Which operators carry a lower bound: 6 electrons in 5 orbitals of aminocarbene with its C–N bond stretched to 1.50 Å

Aminocarbene (CH₃N, SMILES [CH]N), with its C–N bond stretched from 1.30 to 1.50 Å. Bond lengths in Å: N–H5 1.01. We keep 6 electrons in 5 delocalized RHF/cc-pVDZ orbitals, named by their main parts, and freeze the other 10. Filled in the mean field: 1 = σ(C–N) + σ(N–H5), 2 = σ(C–N) − σ(N–H5), 3 = π(C–N). Empty: 4 = σ*(C–N) − σ*(N–H5), 5 = σ*(C–N) + σ*(N–H5).

Let a_p and b_p remove an up and a down electron from orbital p, and E_pq = a_p†a_q + b_p†b_q. Then H = Σ h_pq E_pq + ½ Σ (pq|rs) (E_pq E_rs − δ_qr E_ps) is defined by these rounded integrals, with h_pq = h_qp and (pq|rs) = (qp|rs) = (rs|pq). Any others are set to zero. That can drop small repulsion integrals. With that and the rounding, this H is only a model of the active space. Energies are in millihartree.
h11 = −3749, h22 = −3303, h33 = −3030, h44 = −2381, h55 = −2394, h12 = −5, h14 = 512, h15 = −71, h24 = 54, h25 = 462, h45 = 9
(11|11) = 682, (11|22) = 595, (11|33) = 552, (11|44) = 567, (11|55) = 560, (22|22) = 589, (22|33) = 512, (22|44) = 516, (22|55) = 557, (33|33) = 566, (33|44) = 469, (33|55) = 491, (44|44) = 537, (44|55) = 505, (55|55) = 568
(12|12) = 147, (13|13) = 75, (14|14) = 117, (15|15) = 51, (23|23) = 26, (24|24) = 70, (25|25) = 129, (34|34) = 28, (35|35) = 15, (45|45) = 120
(11|12) = −13, (11|14) = −132, (11|15) = 16, (11|24) = −15, (11|25) = −81, (11|45) = −16, (22|12) = −3, (22|14) = −71, (22|15) = 5, (22|24) = −14, (22|25) = −82, (22|45) = −3, (33|12) = 15, (33|14) = −112, (33|15) = 19, (33|24) = −5, (33|25) = −111, (33|45) = 12, (44|12) = 24, (44|14) = −67, (44|15) = 18, (44|24) = 13, (44|25) = −27, (44|45) = 25, (55|12) = −30, (55|14) = −64, (55|24) = −26, (55|25) = −76, (55|45) = −28
(12|15) = 6, (12|24) = 47, (12|25) = −11, (12|45) = 112, (13|23) = 9, (13|34) = −32, (13|35) = 6, (14|15) = −12, (14|24) = 17, (14|25) = 91, (14|45) = 10, (15|24) = 48, (15|25) = −18, (15|45) = 30, (23|35) = −11, (24|25) = 7, (24|45) = 65, (25|45) = −12

E₀ is the lowest energy of this finite-basis H for 6 electrons with total spin 0. ⟨H⟩ is linear in the moments γ_pq = ⟨E_pq⟩ and Γ(pq|rs) = ⟨E_pq E_rs⟩ − δ_qr γ_ps, the spin-free one- and two-electron reduced density matrices (RDMs). As H is real, we can take the state to be real, with γ_pq = γ_qp and Γ(pq|rs) = Γ(rs|pq) = Γ(qp|sr). Minimizing ⟨H⟩ over all values of the moments that meet a chosen set of necessary conditions is a semidefinite program, and gives a lower bound (the variational 2-RDM method, or bootstrap).

Our operators are the excitations E_pq, the triplet excitations M_pq = √6 b_p†a_q, the singlet pairs S_pq = b_q a_p + b_p a_q, the triplet pairs T_pq = √6 a_q a_p, the hole pairs S† and T†, and c_p = √2 a_p and c†. The square roots only clear fractions. Averaging a state over all directions of its spin leaves γ and Γ unchanged, so we always do so, for trial states too. Then γ and Γ determine the averages of our operators' products. Normal ordering gives
⟨E_pq†E_rs⟩ = δ_pr γ_qs + Γ(qp|rs)
⟨M_pq†M_rs⟩ = 3δ_pr γ_qs − Γ(qp|rs) − 2Γ(qs|rp)
⟨S_pq†S_rs⟩ = Γ(pr|qs) + Γ(ps|qr)
⟨T_pq†T_rs⟩ = Γ(pr|qs) − Γ(ps|qr)
For holes, add 2δ_pq w_rs + 2δ_rs w_pq − δ_ps w_rq − δ_rq w_ps to each Γ(pq|rs), where w = δ − γ.

The N-representability conditions that we impose are:
- Sum rules, two for the number of electrons and one for the total spin: Σ γ_pp = 6, Σ_r Γ(pq|rr) = 5γ_pq and Σ_r Γ(pr|rq) = −γ_pq.
- Box bounds: 0 ≤ γ_pp ≤ 2, 0 ≤ Γ(pp|qq) ≤ 4, and any other γ is within ±1 and Γ within ±2.
- ⟨A†A⟩ ≥ 0 for each single operator A above.
- The square O†O has ⟨O†O⟩ ≥ 0 for every real combination O of the operators in a chosen basis, so that their moment matrix ⟨A†B⟩ is positive semidefinite. It has a block for each type of operator, and the constant 1 counts as type E. Complete blocks give the P (S, T), Q (S†, T†) and G (E, M) conditions.

This H is small enough to diagonalize, so we do that first. To make a trial state, we take the main kets of the exact lowest state, and optimize and round their amplitudes. This trial state, which we don't normalize, gives an upper bound. In its kets, pq creates the singlet pair a_p†b_q† + a_q†b_p†, and pp creates a_p†b_p†.
ψ = 200|11 22 33⟩ − 14|11 33 55⟩ − 10|22 33 44⟩ − 9|11 33 44⟩ + 6|12 33 45⟩ − 4|11 22 44⟩ − 4|22 33 55⟩ − 3|14 25 33⟩ + 2|12 33 44⟩ − 2|12 33 55⟩ + 2|33 44 55⟩ + |22 33 45⟩
Its energy is U ≈ −12219.908, and its correlation energy, counted from its first ket, is 33. The orbitals hold 1.99, 1.98, 2.00, 0.02 and 0.02 electrons, each rounded separately. By the gap we mean U minus the lower bound, and by a gain or loss a rise or fall of the lower bound. We also use E₀ to judge our progress and decide when to stop.

We start with all 111 operators in the basis. The bound is then −12221.046, and the gap is 1.138. Adding the T1 and T2 conditions as well, ⟨O†O + OO†⟩ ≥ 0 for every cubic O, would leave 0.298. The question is which of our operators the bound needs, if we let the gap grow to a limit of about 4.9. Choices are made before rounding, and ties or very near ties are broken arbitrarily. Gains, losses and computed bounds follow from the rounded gaps, so a very small gain or loss shows as zero. Moments, matrix entries, weights and other diagnostics are each rounded from unrounded values, so they can disagree in the last digits, or show as zero when small. Numbers are computed in floating point unless they are called proved. Proved bounds are rounded outwards, and the windows between them come from the printed numbers, as do percentages. By the minimizer we mean the optimal moments, taken near their analytic centre if they aren't unique.

Leaving aside the smallest blocks:
block | operators | gap without it | gap with no other block
E | 26 | 38.6 | 44.8
M | 25 | 3.00 | 74.2
S | 15 | 1.869 | 1462
S† | 15 | 3.34 | 1356
T | 10 | 1.138 | 7601
T† | 10 | 1.483 | 7599

The dual solution is a certificate: it writes ⟨H⟩ as the bound plus nonnegative terms, such as weighted squares. A term's slack is its value in ψ, so the slacks add up to the gap and show where the bound, or ψ, falls short. In a tight certificate, an operator's square can therefore have a large weight only if the operator nearly annihilates ψ. A certificate's split into squares isn't unique, so squares that we quote in different places can come from different splits.

These are some of the certificate's main squares:
weight | operator | slack
343 | E14 + 0.62 E25 + 0.15 E24 + 0.11 E52 + … | 0.14
197 | E25 + 0.09 E44 + 0.08 E52 − 0.25 + … | 0.06
196 | E12 + 0.87 E45 − 0.19 E55 + 0.26 + … | 0.28
127 | M11 + M22 + 0.94 M44 + 0.92 M55 + … | 0.01
46 | M14 + 0.93 M25 + 0.17 M24 − 0.16 M44 + … | 0.03
To see why E14 and E52 go together, note that E14|12 33 45⟩ = −E52|11 22 33⟩ and E14|14 25 33⟩ = 2 E52|11 22 33⟩. In ψ, |12 33 45⟩, |14 25 33⟩ and |11 22 33⟩ have amplitudes 6, −3 and 200, so they cancel in E14 + 0.06 E52. Its square averages to 0.0053 in ψ, against 0.012 for E14 alone.
Note that E25|11 33 55⟩ = E52|11 22 33⟩. These kets have amplitudes −14 and 200 in ψ, so they cancel in E25 + 0.07 E52. Its square averages to 0.0074 in ψ, against 0.017 for E25 alone.
Since E12 puts an electron into the nearly full σ(C–N) + σ(N–H5), it nearly annihilates ψ, and its square averages to only 0.018 there.

We first remove the whole of blocks T, c and c†, which leaves a gap of 1.138. We then try removing each operator in turn, and drop E33, E35, E53, M13, M31, M33, M34, M35, M43, M53, S13, S14, S23, S25, S34, S35, S13†, S23†, S24†, S34†, S35†, T12†, T13†, T23†, T34† and T35†, which add little. That leaves a gap of 1.155. From here we remove one operator at a time. Removing an operator is like adding an infinite ε to its diagonal entry in the moment matrix. As ε grows, the bound falls at the rate Z, the operator's diagonal entry in the certificate's Gram matrix. But Z shrinks as other operators take over, at first over the range r = −Z/(dZ/dε). So Zr is a rough guide to the loss. It is usually too low, and far too low if the others can't take over fully. One extra solve gives Z and r for every operator, from the interior-point solver's Hessian on the central path at a barrier weight of gap/200. The first time, we try every removal by solving again. After that we try the four with the least Zr, five at random, and those that lost least when last tried. We take the one that loses least, and the tables show it with a random sample of the others that we tried.

Next we remove these, with the gap after each: E13 → 1.161; E23 → 1.165; E32 → 1.165; E31 → 1.167.

With 61 operators left, the gap is 1.167. We try 11 removals, and show 8.
operator | Z | r | Zr | loss
E22 | 4.8 | 0.0030 | 0.014 | 0.016
E34 | 31 | 0.00059 | 0.018 | 0.011
E43 | 0.023 | 0.55 | 0.013 | 0.011
M23 | 0.45 | 0.024 | 0.011 | 0.017
M24 | 20 | 0.0038 | 0.076 | 0.071
S55 | 31 | 0.0059 | 0.18 | 0.382
S15† | 1.9 | 0.0050 | 0.010 | 1.129
S25† | 15 | 0.0072 | 0.11 | 44.1
We remove E34, which moves an electron from σ*(C–N) − σ*(N–H5) to π(C–N).
The new minimizer has γ44 = 0.0161 (0.0165 in ψ) and Γ(34|34) = −0.046 (−0.039 in ψ; coefficient 28 in ⟨H⟩, counting every term with this moment). For A = E34 and B = E43,
⟨A†A⟩ = γ44 + Γ(34|43) = 0.00061
⟨A†B⟩ = Γ(34|34) = −0.046, ⟨B†B⟩ = γ33 + Γ(34|43) = 1.98
So O = A + 0.02B has ⟨O†O⟩ = −0.00044, against 0.000007 in ψ.

Next we remove these, with the gap after each: E43 → 1.178; M23 → 1.184; M32 → 1.184; T45† → 1.192.

With 56 operators left, the gap is 1.192. We try 9 removals, and show 7.
operator | Z | r | Zr | loss
E22 | 5.0 | 0.0031 | 0.016 | 0.019
E45 | 142 | 0.0056 | 0.80 | 0.858
S11† | 44 | 0.0060 | 0.26 | 144.3
S14† | 22 | 0.0066 | 0.15 | 128.2
S15† | 2.1 | 0.0049 | 0.010 | 1.111
T15† | 49 | 0.0019 | 0.093 | 0.013
T24† | 36 | 0.0026 | 0.094 | 0.010
We remove T24†, which puts a triplet pair into σ(C–N) − σ(N–H5) and σ*(C–N) − σ*(N–H5). That makes E12 matter more: its loss rises from 0.815 to 2.30.
The new minimizer has γ55 = 0.0194 (0.0173 in ψ). For A = T15†, B = T24† and C = T14†,
⟨A†A⟩ = 6 − 3γ11 − 3γ55 + Γ(11|55) − Γ(15|51) = 0.02841
⟨A†B⟩ = Γ(12|54) − Γ(14|52) = −0.03376, ⟨B†B⟩ = 6 − 3γ22 − 3γ44 + Γ(22|44) − Γ(24|42) = 0.04008
⟨A†C⟩ = −3γ45 + Γ(11|45) − Γ(14|51) = 0.0037, ⟨B†C⟩ = −3γ12 + Γ(12|44) − Γ(14|42) = −0.0066, ⟨C†C⟩ = 6 − 3γ11 − 3γ44 + Γ(11|44) − Γ(14|41) = 0.0077
So O = A + 0.9B + 0.3C has ⟨O†O⟩ = −0.00054, against 0.0021 in ψ.

With 55 operators left, the gap is 1.202. We try 12 removals, and show 8.
operator | Z | r | Zr | loss
1 | 66 | 0.00030 | 0.020 | 0.034
E22 | 3.7 | 0.0034 | 0.013 | 0.016
E54 | 21 | 0.0067 | 0.14 | 0.509
M11 | 90 | 0.0016 | 0.14 | 0.237
M51 | 0.083 | 0.62 | 0.051 | 0.061
S55 | 29 | 0.0058 | 0.17 | 0.384
S11† | 45 | 0.0062 | 0.28 | 144.3
T15† | 4.2 | 0.019 | 0.080 | 0.163
We remove E22, which counts the electrons in σ(C–N) − σ(N–H5).

With 54 operators left, the gap is 1.218. We try 8 removals, and show 6.
operator | Z | r | Zr | loss
E11 | 3.0 | 0.0064 | 0.019 | 0.033
M42 | 0.14 | 0.68 | 0.10 | 0.242
M52 | 0.45 | 1.1 | 0.50 | 1.438
S15 | 1.5 | 0.011 | 0.017 | 0.021
S12† | 79 | 0.0015 | 0.12 | 22.08
S15† | 2.2 | 0.0050 | 0.011 | 1.126
We remove S15, which takes a singlet pair from σ(C–N) + σ(N–H5) and σ*(C–N) + σ*(N–H5).
The new minimizer has Γ(45|54) = 0.0013 (0.0047 in ψ; coefficient 120 in ⟨H⟩) and Γ(25|44) = −0.0019 (0.0000 in ψ; coefficient −54 in ⟨H⟩). For A = S45, B = S24, C = S15 and D = S12,
⟨A†A⟩ = Γ(44|55) + Γ(45|54) = 0.011969
⟨A†B⟩ = Γ(24|45) + Γ(25|44) = −0.002250, ⟨B†B⟩ = Γ(22|44) + Γ(24|42) = 0.00598
⟨A†C⟩ = Γ(14|55) + Γ(15|54) = −0.00169, ⟨B†C⟩ = Γ(12|54) + Γ(14|52) = −0.00327, ⟨C†C⟩ = Γ(11|55) + Γ(15|51) = 0.0118
⟨A†D⟩ = Γ(14|25) + Γ(15|24) = −0.14977, ⟨B†D⟩ = Γ(12|24) + Γ(14|22) = 0.0139, ⟨C†D⟩ = Γ(11|25) + Γ(12|51) = 0.0032, ⟨D†D⟩ = Γ(11|22) + Γ(12|21) = 1.9781
So O = A + 0.3B + 0.2C + 0.073D has ⟨O†O⟩ = −0.000062, against 0.00070 in ψ.

With 53 operators left, the gap is 1.239. We try 13 removals, and show 6.
operator | Z | r | Zr | loss
1 | 14 | 0.0017 | 0.024 | 0.045
E11 | 3.7 | 0.0063 | 0.023 | 0.043
M12 | 27 | 0.013 | 0.35 | 0.631
M15 | 18 | 0.0032 | 0.058 | 0.238
M24 | 17 | 0.0047 | 0.080 | 0.511
S15† | 2.2 | 0.0049 | 0.011 | 24.01
We remove E11, which counts the electrons in σ(C–N) + σ(N–H5). That makes M42 matter more: its loss rises from 0.236 to 0.339.

Next we remove S45†, which leaves a gap of 1.348.

With 51 operators left, the gap is 1.348. We try 12 removals, and show 7.
operator | Z | r | Zr | loss
M25 | 51 | 0.017 | 0.87 | 2.41
M44 | 67 | 0.0015 | 0.10 | 0.759
M52 | 0.58 | 2.4 | 1.4 | 2.19
S24 | 5.0 | 0.0082 | 0.041 | 0.066
S33 | 0.071 | 2.2 | 0.16 | 0.166
S12† | 1.6 | 0.012 | 0.019 | 24.65
S33† | 129 | 0.012 | 1.5 | 351
We remove S24, which takes a singlet pair from σ(C–N) − σ(N–H5) and σ*(C–N) − σ*(N–H5).
The new minimizer has Γ(45|54) = 0.000 (0.005 in ψ; coefficient 120 in ⟨H⟩) and Γ(25|44) = −0.0028 (0.0000 in ψ; coefficient −54 in ⟨H⟩). For A = S45, B = S24 and C = S12,
⟨A†A⟩ = Γ(44|55) + Γ(45|54) = 0.01150
⟨A†B⟩ = Γ(24|45) + Γ(25|44) = −0.00385, ⟨B†B⟩ = Γ(22|44) + Γ(24|42) = 0.0056
⟨A†C⟩ = Γ(14|25) + Γ(15|24) = −0.1452, ⟨B†C⟩ = Γ(12|24) + Γ(14|22) = 0.013, ⟨C†C⟩ = Γ(11|22) + Γ(12|21) = 1.98
So O = A + 0.5B + 0.07C has ⟨O†O⟩ = −0.00067, against 0.0018 in ψ.

With 50 operators left, the gap is 1.414. We try 11 removals, and show 6.
operator | Z | r | Zr | loss
M11 | 71 | 0.0014 | 0.10 | 0.635
M14 | 56 | 0.017 | 1.0 | 3.41
S33 | 0.065 | 2.1 | 0.14 | 0.122
S15† | 1.9 | 0.0053 | 0.010 | 24.01
S25† | 17 | 0.0060 | 0.10 | 44.3
T15† | 3.9 | 0.033 | 0.13 | 0.199
We remove S33, which takes a singlet pair from π(C–N). That makes M42 matter more: its loss rises from 0.894 to 1.362.
The new minimizer has Γ(14|14) = −0.1151 (−0.100 in ψ; coefficient 117 in ⟨H⟩), Γ(34|34) = −0.0597 (−0.039 in ψ; coefficient 28 in ⟨H⟩), Γ(11|11) = 1.981, Γ(12|12) = 0.009, Γ(13|13) = 0.004, Γ(22|22) = 1.98, Γ(23|23) = 0.005, Γ(24|24) = −0.0884, Γ(33|33) = 2.00 and Γ(44|44) = 0.01210. For O = S44 + 0.06 S11 + 0.04 S22 + 0.03 S33,
⟨O†O⟩ = 2Γ(44|44) + 0.0072Γ(11|11) + 0.0032Γ(22|22) + 0.0018Γ(33|33) + 0.24Γ(14|14) + 0.16Γ(24|24) + 0.12Γ(34|34) + 0.0096Γ(12|12) + 0.0072Γ(13|13) + 0.0048Γ(23|23) = 0.04840 (diagonal) − 0.04879 (cross terms) = −0.00039, against 0.0019 in ψ.

With 49 operators left, the gap is 1.536. We try 11 removals, and show 8.
operator | Z | r | Zr | loss
M15 | 41 | 0.017 | 0.70 | 1.61
M42 | 0.35 | 3.5 | 1.2 | 1.362
M44 | 72 | 0.0010 | 0.072 | 0.683
M54 | 21 | 0.033 | 0.69 | 0.937
S12 | 0.14 | 0.44 | 0.062 | 0.101
S45 | 23 | 0.0050 | 0.12 | 0.177
S12† | 1.4 | 0.011 | 0.015 | 36.1
S15† | 1.9 | 0.0053 | 0.010 | 24.00
We remove S12, which takes a singlet pair from σ(C–N) + σ(N–H5) and σ(C–N) − σ(N–H5). That makes M52 matter more: its loss rises from 3.04 to 5.63.
The new minimizer has Γ(45|54) = 0.000 (0.005 in ψ; coefficient 120 in ⟨H⟩) and Γ(45|55) = 0.0008 (−0.0017 in ψ; coefficient −56 in ⟨H⟩). For A = S45, B = S55, C = S12 and D = S22,
⟨A†A⟩ = Γ(44|55) + Γ(45|54) = 0.01060
⟨A†B⟩ = 2Γ(45|55) = 0.00151, ⟨B†B⟩ = 2Γ(55|55) = 0.0296
⟨A†C⟩ = Γ(14|25) + Γ(15|24) = −0.1399, ⟨B†C⟩ = 2Γ(15|25) = 0.0368, ⟨C†C⟩ = Γ(11|22) + Γ(12|21) = 1.976
⟨A†D⟩ = 2Γ(24|25) = −0.015, ⟨B†D⟩ = 2Γ(25|25) = −0.292, ⟨C†D⟩ = 2Γ(12|22) = 0.00, ⟨D†D⟩ = 2Γ(22|22) = 3.95
So O = A − 0.38B + 0.08C − 0.02D has ⟨O†O⟩ = −0.00051, against 0.00087 in ψ.

With 48 operators left, the gap is 1.637. We try 11 removals, and show 5.
operator | Z | r | Zr | loss
E15 | 170 | 0.025 | 4.3 | 2.02
M55 | 67 | 0.00090 | 0.060 | 1.034
S45 | 4.1 | 0.012 | 0.049 | 0.082
S11† | 27 | 0.0094 | 0.25 | 151.1
T15† | 4.5 | 0.032 | 0.14 | 0.209
We remove S45, which takes a singlet pair from σ*(C–N) − σ*(N–H5) and σ*(C–N) + σ*(N–H5).

With 47 operators left, the gap is 1.719. We try 13 removals, and show 8.
operator | Z | r | Zr | loss
E41 | 3.8 | 1.9 | 7.2 | 10.87
M44 | 64 | 0.00068 | 0.044 | 0.774
M55 | 63 | 0.00075 | 0.047 | 0.972
S11† | 28 | 0.010 | 0.28 | 151.1
S12† | 2.9 | 0.014 | 0.041 | 36.1
T14† | 65 | 0.011 | 0.72 | 0.405
T15† | 5.8 | 0.034 | 0.20 | 0.279
T25† | 32 | 0.016 | 0.51 | 0.383
We remove T15†, which puts a triplet pair into σ(C–N) + σ(N–H5) and σ*(C–N) + σ*(N–H5).
The new minimizer has Γ(11|45) = 0.012 (0.000 in ψ; coefficient −32 in ⟨H⟩) and γ12 = −0.0023 (0.0006 in ψ; coefficient −10 in ⟨H⟩). For A = T14†, B = T25† and C = T15†,
⟨A†A⟩ = 6 − 3γ11 − 3γ44 + Γ(11|44) − Γ(14|41) = 0.006
⟨A†B⟩ = Γ(12|45) − Γ(15|42) = −0.0082, ⟨B†B⟩ = 6 − 3γ22 − 3γ55 + Γ(22|55) − Γ(25|52) = 0.012
⟨A†C⟩ = −3γ45 + Γ(11|45) − Γ(14|51) = 0.008, ⟨B†C⟩ = −3γ12 + Γ(12|55) − Γ(15|52) = 0.010, ⟨C†C⟩ = 6 − 3γ11 − 3γ55 + Γ(11|55) − Γ(15|51) = 0.029
So O = A + 0.8B − 0.5C has ⟨O†O⟩ = −0.0082, against 0.0020 in ψ.

With 46 operators left, the gap is 1.998. We try 13 removals, and show 8.
operator | Z | r | Zr | loss
E25 | 280 | 0.028 | 7.8 | 11.97
E51 | 0.32 | 1.4 | 0.45 | 0.749
M11 | 78 | 0.00085 | 0.066 | 0.626
M21 | 12 | 0.045 | 0.54 | 1.14
M44 | 62 | 0.00079 | 0.049 | 0.811
M51 | 0.26 | 4.2 | 1.1 | 1.91
M55 | 60 | 0.00086 | 0.052 | 1.10
T14† | 40 | 0.0047 | 0.19 | 0.126
We remove T14†, which puts a triplet pair into σ(C–N) + σ(N–H5) and σ*(C–N) − σ*(N–H5).
The new minimizer has Γ(11|44) = 0.009 (0.016 in ψ) and Γ(14|41) = 0.000 (−0.004 in ψ; coefficient 117 in ⟨H⟩). For A = T14† and B = T25†,
⟨A†A⟩ = 6 − 3γ11 − 3γ44 + Γ(11|44) − Γ(14|41) = 0
⟨A†B⟩ = Γ(12|45) − Γ(15|42) = −0.0079, ⟨B†B⟩ = 6 − 3γ22 − 3γ55 + Γ(22|55) − Γ(25|52) = 0.006
So O = A + 0.7B has ⟨O†O⟩ = −0.0081, against 0.0015 in ψ.

Next we remove these, with the gap after each: T25† → 2.124; S11 → 2.487.

With 43 operators left, the gap is 2.487. We try 12 removals, and show 5.
operator | Z | r | Zr | loss
E21 | 37 | 0.0061 | 0.23 | 1.03
E54 | 79 | 0.012 | 0.95 | 3.00
E55 | 12 | 0.068 | 0.82 | 1.54
M24 | 54 | 0.037 | 2.0 | 3.39
S44 | 3.5 | 0.016 | 0.056 | 0.099
We remove S44, which takes a singlet pair from σ*(C–N) − σ*(N–H5).
The new minimizer has Γ(45|45) = 0.0018 (0.008 in ψ; coefficient 120 in ⟨H⟩), Γ(25|25) = −0.151 (−0.139 in ψ; coefficient 129 in ⟨H⟩), Γ(22|22) = 1.98, Γ(24|24) = −0.088, Γ(44|44) = 0.010 and Γ(55|55) = 0.0115. For O = S55 + 0.6 S44 + 0.1 S22,
⟨O†O⟩ = 2Γ(55|55) + 0.72Γ(44|44) + 0.02Γ(22|22) + 2.4Γ(45|45) + 0.4Γ(25|25) + 0.24Γ(24|24) = 0.0230 + 0.0072 + 0.0396 + 0.0043 − 0.0604 − 0.0211 = −0.0074, against 0.011 in ψ.

With 42 operators left, the gap is 2.586. We try 12 removals, and show 9.
operator | Z | r | Zr | loss
E12 | 299 | 0.022 | 6.6 | 5.63
E44 | 7.3 | 0.030 | 0.22 | 0.74
M11 | 80 | 0.0014 | 0.11 | 0.68
M22 | 75 | 0.0017 | 0.13 | 36.7
M44 | 53 | 0.0013 | 0.069 | 0.95
M55 | 56 | 0.0014 | 0.078 | 1.21
S55 | 22 | 0.011 | 0.24 | 0.147
S12† | 1.8 | 0.010 | 0.018 | 36.0
S25† | 49 | 0.013 | 0.64 | 44.7
We remove S55, which takes a singlet pair from σ*(C–N) + σ*(N–H5).
The new minimizer has Γ(55|55) = 0.0061 (0.011 in ψ), Γ(25|25) = −0.156 (−0.139 in ψ; coefficient 129 in ⟨H⟩) and Γ(22|22) = 1.98. For O = S55 + 0.1 S22,
⟨O†O⟩ = 2Γ(55|55) + 0.02Γ(22|22) + 0.4Γ(25|25) = 0.0122 + 0.0396 − 0.0624 = −0.0106, against 0.0060 in ψ.

Next we remove S22, which leaves a gap of 2.733.

With 40 operators left, the gap is 2.733. We try 12 removals, and show 6.
operator | Z | r | Zr | loss
1 | 0.12 | 2.4 | 0.29 | 0.57
E51 | 0.28 | 1.5 | 0.42 | 0.74
M14 | 79 | 0.029 | 2.3 | 6.03
M44 | 55 | 0.0016 | 0.088 | 0.94
M55 | 56 | 0.0017 | 0.10 | 1.19
S25† | 52 | 0.011 | 0.57 | 44.7
We remove the constant.

With 39 operators left, the gap is 3.30. We try 10 removals, and show 6.
operator | Z | r | Zr | loss
E41 | 3.7 | 1.7 | 6.3 | 10.36
E44 | 8.9 | 0.016 | 0.14 | 0.69
E51 | 0.28 | 1.3 | 0.36 | 0.65
M11 | 77 | 0.0016 | 0.12 | 0.61
M55 | 47 | 0.0014 | 0.066 | 0.98
S12† | 2.4 | 0.0079 | 0.019 | 36.0
We remove M11, which flips the spin in σ(C–N) + σ(N–H5). That makes S11† matter more: its loss rises from 151.2 to 382.
The new minimizer has Γ(11|12) = 0.007 (0.000 in ψ; coefficient −26 in ⟨H⟩). For A = M11, B = M12 and C = M21,
⟨A†A⟩ = 3γ11 − 3Γ(11|11) = 0.011
⟨A†B⟩ = 3γ12 − 3Γ(11|12) = −0.018, ⟨B†B⟩ = 3γ22 − 2Γ(11|22) − Γ(12|21) = 0.029
⟨A†C⟩ = −3Γ(11|12) = −0.021, ⟨B†C⟩ = −3Γ(12|12) = −0.027, ⟨C†C⟩ = 3γ11 − 2Γ(11|22) − Γ(12|21) = 0.04
So O = A + 0.8B + 0.7C has ⟨O†O⟩ = −0.039, against 0.027 in ψ.

With 38 operators left, the gap is 3.91. We try 10 removals, and show 5.
operator | Z | r | Zr | loss
E41 | 3.9 | 1.7 | 6.6 | 10.53
M44 | 17 | 0.013 | 0.22 | 0.83
M55 | 18 | 0.012 | 0.22 | 0.93
S12† | 16 | 0.021 | 0.34 | 183.7
S15† | 11 | 0.0066 | 0.073 | 60.1
We remove M44, which flips the spin in σ*(C–N) − σ*(N–H5).
The new minimizer has Γ(44|45) = 0.011 (0.001 in ψ; coefficient 50 in ⟨H⟩) and Γ(44|55) = 0.025 (0.007 in ψ). For A = M44, B = M45 and C = M54,
⟨A†A⟩ = 3γ44 − 3Γ(44|44) = 0.033
⟨A†B⟩ = 3γ45 − 3Γ(44|45) = −0.037, ⟨B†B⟩ = 3γ55 − 2Γ(44|55) − Γ(45|54) = 0.01
⟨A†C⟩ = −3Γ(44|45) = −0.033, ⟨B†C⟩ = −3Γ(45|45) = 0.000, ⟨C†C⟩ = 3γ44 − 2Γ(44|55) − Γ(45|54) = 0.01
So O = A + 0.9B + 0.9C has ⟨O†O⟩ = −0.077, against 0.020 in ψ.

Every removal that we try now would take the gap past our limit, so we stop. A check of all the removals shows that the cheapest, of M55, would raise it to 5.20. We end with these 37 operators, for which the bound is −12224.65 and the gap is 4.74:
Block E: all but the constant, E11, E13, E22, E23, E31, E32, E33, E34, E35, E43 and E53
Block M: all but M11, M13, M23, M31, M32, M33, M34, M35, M43, M44 and M53
Block S†: all but S13†, S23†, S24†, S34†, S35† and S45†

Losses don't add. Two operators that can stand in for each other lose more together than the sum, and two that need each other lose less. We try a random 40 of the 502 pairs that share an orbital or a block. These are the three that lose most relative to the sum, the two that lose least, and two more at random:
A | B | without A | without B | without both
E14 | E25 | 30.3 | 13.62 | 58.8
E14 | E52 | 30.3 | 14.58 | 37.4
E24 | M12 | 16.85 | 1.50 | 18.72
E45 | E54 | 7.25 | 7.43 | 89.8
M14 | M24 | 5.99 | 3.99 | 42.9
M24 | M42 | 3.99 | 3.14 | 42.0
S11† | S12† | 382 | 183.7 | 418

The sum-of-squares certificate for the conditions that we chose, rounded to rational numbers and verified in exact arithmetic, proves E₀ ≥ −12224.66. These are some of its main squares:
weight | operator | slack
299 | E12 + 0.8 E45 + 0.37 E54 + 0.19 E21 + … | 0.45
271 | E24 + 0.27 E15 + 0.23 E54 + 0.11 E21 + … | 0.26
266 | E25 + 0.82 E14 + 0.18 E44 − 0.13 E15 + … | 0.43
76 | M14 + 0.84 M25 − 0.26 M22 − 0.24 M55 + … | 0.37
55 | M24 + 0.8 M15 − 0.36 M45 − 0.28 M54 + … | 0.11
46 | S11† + 0.68 S22† − 0.39 S12† − 0.16 S25† + … | 0.21
Since E45 takes an electron from the nearly empty σ*(C–N) + σ*(N–H5), it nearly annihilates ψ, and its square averages to only 0.022 there.

With the trial state, we have proved −12224.66 ≤ E₀ ≤ −12219.90, a window of 4.76, or 14% of ψ's correlation energy. Our earlier diagonalization gave E₀ ≈ −12220.21, so the lower bound is off by 4.45 and the upper by 0.31.